The least kinetic energy at given moments

(a) A state of a particle on the line has ⟨y⟩ = 26/19, ⟨y²⟩ = 51/19, ⟨y³⟩ = 129/19 and ⟨y⁴⟩ = 795/38, where y = e^(−x). Bound the least possible value T of ‖∇ψ‖² for such a state, with ‖ψ‖ = 1.
(b) As in (a), with ⟨y⟩ = 14/9, ⟨y²⟩ = 10/3, ⟨y³⟩ = 9 and ⟨y⁴⟩ = 175/6.
(c) As in (a), with ⟨y⟩ = 19/11, ⟨y²⟩ = 87/22, ⟨y³⟩ = 123/11 and ⟨y⁴⟩ = 75/2.

Bounds are rounded outwards (lower ones down, upper ones up). Gaps and percentages come from the rounded numbers as printed.

(a) Every real W(x) gives T ≥ ⟨W′ − W²⟩. For W = ΣaᵢWᵢ that is a·b − a·Ma, with bᵢ = ⟨Wᵢ′⟩ and Mᵢⱼ = ⟨WᵢWⱼ⟩, and it is largest at Ma = b/2.

Take W₁ = 1:
  b₁ = 0
  M₁₁ = 1
That gains nothing.

Add W₂ = y:
  b₂ = ⟨−y⟩ = −26/19
  M₁₂ = ⟨y⟩ = 26/19
  M₂₂ = ⟨y²⟩ = 51/19
The best field is W = 338/293 − 247y/293, so T ≥ (−(247/293)·(−26/19))/2 = 169/293 > 0.576791.

Add W₃ = y²:
  b₃ = ⟨−2y²⟩ = −102/19
  M₁₃ = ⟨y²⟩ = 51/19
  M₂₃ = ⟨y³⟩ = 129/19
  M₃₃ = ⟨y⁴⟩ = 795/38
The best field is W = −212y²/6497 − 4663y/6497 + 6950/6497, so T ≥ (−(4663/6497)·(−26/19) − (212/6497)·(−102/19))/2 > 0.578655.

The given moments are those of ψ = (1 + y/2)φ with φ = y e^(−y), as follows from ⟨yⁿ⁺¹⟩/⟨yⁿ⟩ = (n + 2)/2 under φ². In those averages
  norm = ⟨y²/4 + y + 1⟩ = 3/8 + 1 + 1 = 19/8
  kinetic = ⟨y⁴/4 − y² + 1⟩ = 15/8 − 3/2 + 1 = 11/8
so T ≤ (11/8)/(19/8) = 11/19 < 0.578948.

So 0.578655 ≤ T ≤ 0.578948, a gap of 0.051% of the upper bound. The successive lower bounds 0.576791 and 0.578655 reach 99.63% and 99.949% of it.

(b) Take W₁ = 1:
  b₁ = 0
  M₁₁ = 1
That gains nothing.

Add W₂ = y:
  b₂ = ⟨−y⟩ = −14/9
  M₁₂ = ⟨y⟩ = 14/9
  M₂₂ = ⟨y²⟩ = 10/3
The best field is W = 49/37 − 63y/74, so T ≥ (−(63/74)·(−14/9))/2 = 49/74 > 0.66216.

Add W₃ = y²:
  b₃ = ⟨−2y²⟩ = −20/3
  M₁₃ = ⟨y²⟩ = 10/3
  M₂₃ = ⟨y³⟩ = 9
  M₃₃ = ⟨y⁴⟩ = 175/6
The best field is W = −19y²/472 − 645y/944 + 565/472, so T ≥ (−(645/944)·(−14/9) − (19/472)·(−20/3))/2 = 1885/2832 > 0.66560.

The given moments are those of ψ = (1 + y)φ with φ = y e^(−y), as follows from ⟨yⁿ⁺¹⟩/⟨yⁿ⟩ = (n + 2)/2 under φ². In those averages
  norm = ⟨y² + 2y + 1⟩ = 3/2 + 2 + 1 = 9/2
  kinetic = ⟨y⁴ − 2y³ − y² + 2y + 1⟩ = 15/2 − 6 − 3/2 + 2 + 1 = 3
so T ≤ 3/(9/2) = 2/3 < 0.66667.

So 0.66560 ≤ T ≤ 0.66667, a gap of 0.16% of the upper bound. The successive lower bounds 0.66216 and 0.66560 reach 99.32% and 99.84% of it.

(c) Take W₁ = 1:
  b₁ = 0
  M₁₁ = 1
That gains nothing.

Add W₂ = y:
  b₂ = ⟨−y⟩ = −19/11
  M₁₂ = ⟨y⟩ = 19/11
  M₂₂ = ⟨y²⟩ = 87/22
The best field is W = 361/235 − 209y/235, so T ≥ (−(209/235)·(−19/11))/2 = 361/470 > 0.76808.

Add W₃ = y²:
  b₃ = ⟨−2y²⟩ = −87/11
  M₁₃ = ⟨y²⟩ = 87/22
  M₂₃ = ⟨y³⟩ = 123/11
  M₃₃ = ⟨y⁴⟩ = 75/2
The best field is W = −292y²/8149 − 5939y/8149 + 11413/8149, so T ≥ (−(5939/8149)·(−19/11) − (292/8149)·(−87/11))/2 > 0.77112.

The given moments are those of ψ = (1 + 2y)φ with φ = y e^(−y), as follows from ⟨yⁿ⁺¹⟩/⟨yⁿ⟩ = (n + 2)/2 under φ². In those averages
  norm = ⟨4y² + 4y + 1⟩ = 6 + 4 + 1 = 11
  kinetic = ⟨4y⁴ − 12y³ + 5y² + 6y + 1⟩ = 30 − 36 + 15/2 + 6 + 1 = 17/2
so T ≤ (17/2)/11 = 17/22 < 0.77273.

So 0.77112 ≤ T ≤ 0.77273, a gap of 0.21% of the upper bound. The successive lower bounds 0.76808 and 0.77112 reach 99.40% and 99.79% of it.